One electron on the bare nuclei of C₃H₂ClF₃ (SMILES FC(F)(F)/C=C/Cl)

The 9 nuclei of C₃H₂ClF₃ are fixed by this idealized Z-matrix, in bohr and degrees:
F1
C2 F1 2.56
F3 C2 2.56 F1 107.1
F4 C2 2.56 F1 107.1 F3 115
C5 C2 2.8 F1 111.3 F3 −122
C6 C5 2.52 C2 124.4 F1 −120
Cl7 C6 3.24 C5 122.6 C2 180
H8 C5 2.05 C2 115 F1 60
H9 C6 2.05 C5 124.8 C2 0
One nonrelativistic electron in ℝ³ has H = −½Δ − Σ Zᵢ/rᵢ in atomic units. We enclose the deepest levels of this ion, C₃H₂ClF₃⁶³⁺.

Bounds are rounded outwards (lower ones down, upper ones up). Percentages come from the printed numbers.

Near a nucleus Z, the other 8 attract by Φ + U₁ + U₂ + …, where the multipole Uₗ has the angular mean square (Mₗrˡ)²/(2l+1), so M₁ is the field. Its 1s level should be near e = −Z²/2 − Φ. Distances are shown rounded, but all sums use them unrounded.
F1: Φ = 6/2.56 + 2×9/4.12 + 6/4.43 + 6/6.44 + 17/9.21 + 1/5.08 + 1/7.13 ≈ 11.184, so e ≈ −51.684. The fields, 0.92 from C2, 0.53 from F3, 0.53 from F4, 0.31 from C5 and 4 more, combine to M₁ = 2.31; M₂ = 0.527 and M₃ = 0.147.
F3: Φ = 9/4.12 + 6/2.56 + 9/4.13 + 6/4.43 + 6/6.45 + 17/9.21 + 1/5.08 + 1/7.14 ≈ 11.176, so e ≈ −51.676. The fields, 0.92 from C2, 0.53 from F1, 0.53 from F4, 0.31 from C5 and 4 more, combine to M₁ = 2.31; M₂ = 0.528 and M₃ = 0.148.
F4: Φ = 9/4.12 + 6/2.56 + 9/4.13 + 6/4.45 + 6/5.20 + 17/8.44 + 1/6.27 + 1/4.75 ≈ 11.596, so e ≈ −52.096. The fields, 0.92 from C2, 0.53 from F1, 0.53 from F3, 0.30 from C5 and 4 more, combine to M₁ = 2.26; M₂ = 0.497 and M₃ = 0.145.
Cl7: Φ = 2×9/9.21 + 6/7.72 + 9/8.44 + 6/5.06 + 6/3.24 + 1/5.40 + 1/4.45 ≈ 7.245, so e ≈ −151.745. The fields, 0.57 from C6, 0.23 from C5, 0.13 from F4, 0.11 from F1 and 4 more, combine to M₁ = 1.28; M₂ = 0.268 and M₃ = 0.065.

Cutting space into disjoint balls and their exterior, with Neumann conditions, lowers every level. For a nucleus alone in a ball of radius d, the slopes of hydrogen's regular s and p solutions at Zd give floors, in units of Z²: Cl (d = 0.9) has its first two levels above −0.501×289 and −0.126×289; F (d = 1) has its first two levels above −0.501×81 and −0.149×81; C (d = 0.7) has no level under −0.522×36; H (d = 0.5) has no level under −3.056. In Cl7's ball the others attract by at most Σ Z/(distance − 0.9) ≈ 2×9/8.31 + 6/6.82 + 9/7.54 + 6/4.16 + 6/2.34 + 1/4.50 + 1/3.55, which rounds up to 8.8. The exterior's potential is harmonic, so it is lowest on some ball's surface. For each ball, here are that attraction, the floors under its first two levels, and the floor under the potential on its surface.
ball | others | first | second | surface
F1, F3 | 15.0 | −55.6 | −27.1 | −24.0
C2 | 21.9 | −40.7 | – | −30.5
F4 | 15.6 | −56.2 | −27.7 | −24.6
C5 | 18.4 | −37.2 | – | −27.0
C6 | 17.7 | −36.5 | – | −26.3
Cl7 | 8.8 | −153.6 | −45.3 | −27.7
H8 (the worst H) | 16.5 | −19.6 | – | −18.5
So at most 4 levels lie under ρ = −45.3, set by Cl7's second level, and the ground energy is at least −153.6, against −2048 for the united atom. The balls tried give no ρ a full hartree above the 1s levels of C, so those aren't enclosed.

With that count, Temple's lower bound lies about σ²/(−45.3 − e) under the energy of a trial function with variance σ². A plain 1s has σ² ≈ M₁²/Z² + 9M₂²/2Z⁴ + 45M₃²/Z⁶. The factor 1 + Σ Uₗ(1/(lZ²) + r/((l+1)Z)), over l ≤ L, cancels those multipoles and gains about 9M₁²/4Z⁴ + 15M₂²/2Z⁶ + 525M₃²/8Z⁸.
F1: σ² ≈ 2.31²/81 + 0.527²/1458 + 0.147²/11810 ≈ 0.066, and with every remainder bounded it is at most 0.066, costing 0.066/6.38 = 0.010. Polarizing gains 0.0018 + 3.9×10⁻⁶ + 3.3×10⁻⁸, and leaves σ² ≤ 0.00031, 2.8×10⁻⁵, 2.5×10⁻⁵ for L = 1, 2, 3.
F3: σ² ≈ 2.31²/81 + 0.528²/1458 + 0.148²/11810 ≈ 0.066, and with every remainder bounded it is at most 0.066, costing 0.066/6.38 = 0.010. Polarizing gains 0.0018 + 3.9×10⁻⁶ + 3.3×10⁻⁸, and leaves σ² ≤ 0.00031, 2.8×10⁻⁵, 2.5×10⁻⁵ for L = 1, 2, 3.
F4: σ² ≈ 2.26²/81 + 0.497²/1458 + 0.145²/11810 ≈ 0.063, and with every remainder bounded it is at most 0.064, costing 0.064/6.80 = 0.0094. Polarizing gains 0.0018 + 3.5×10⁻⁶ + 3.2×10⁻⁸, and leaves σ² ≤ 0.00028, 2.6×10⁻⁵, 2.3×10⁻⁵ for L = 1, 2, 3.
Cl7: σ² ≈ 1.28²/289 + 0.268²/18560 + 0.065²/536390 ≈ 0.0057, and with every remainder bounded it is at most 0.0058, costing 0.0058/106 = 5.5×10⁻⁵. Polarizing gains 4.4×10⁻⁵ + 2.2×10⁻⁸ + 4.0×10⁻¹¹, and leaves σ² ≤ 4.2×10⁻⁶, 2.3×10⁻⁸, 1.5×10⁻⁸ for L = 1, 2, 3.

Lehmann's method treats the 4 functions together: if (H−λ)(H−ρ) is negative on the span of m of them, m levels lie between λ and ρ. Terms between sites are bounded by Cauchy–Schwarz. This and Ritz's upper bounds take 0.4 s of interval arithmetic. The table has each level's enclosure without polarization, its widths before rounding as L grows, and the best enclosure.
level | near | L=0 | widths at L=1, 2, 3 | best | width/Φ
1 | Cl7 | [−151.744896, −151.744841] | 4×10⁻⁸, 2×10⁻¹⁰, 1×10⁻¹⁰ | [−151.744885898, −151.744885897] | 1×10⁻⁸%
2 | F4 | [−52.1050, −52.0956] | 4×10⁻⁵, 3×10⁻⁶, 3×10⁻⁶ | [−52.097413, −52.097409] | 3×10⁻⁵%
3 | F1 | [−51.695, −51.684] | 5×10⁻⁵, 4×10⁻⁶, 3×10⁻⁶ | [−51.686253, −51.686248] | 4×10⁻⁵%
4 | F3 | [−51.687, −51.675] | 5×10⁻⁵, 4×10⁻⁶, 3×10⁻⁶ | [−51.677685, −51.677680] | 4×10⁻⁵%

Only the rounding of the Z-matrix makes Φ differ within {F1, F3}, which symmetry would make equivalent. The F levels spread over at least 0.419, from F4 up to F3. To more digits F1's e is in [−51.6844164, −51.6844163], so level 3 lies between 0.00183 and 0.00184 below it. The balls' −153.6 was 1.2% too low.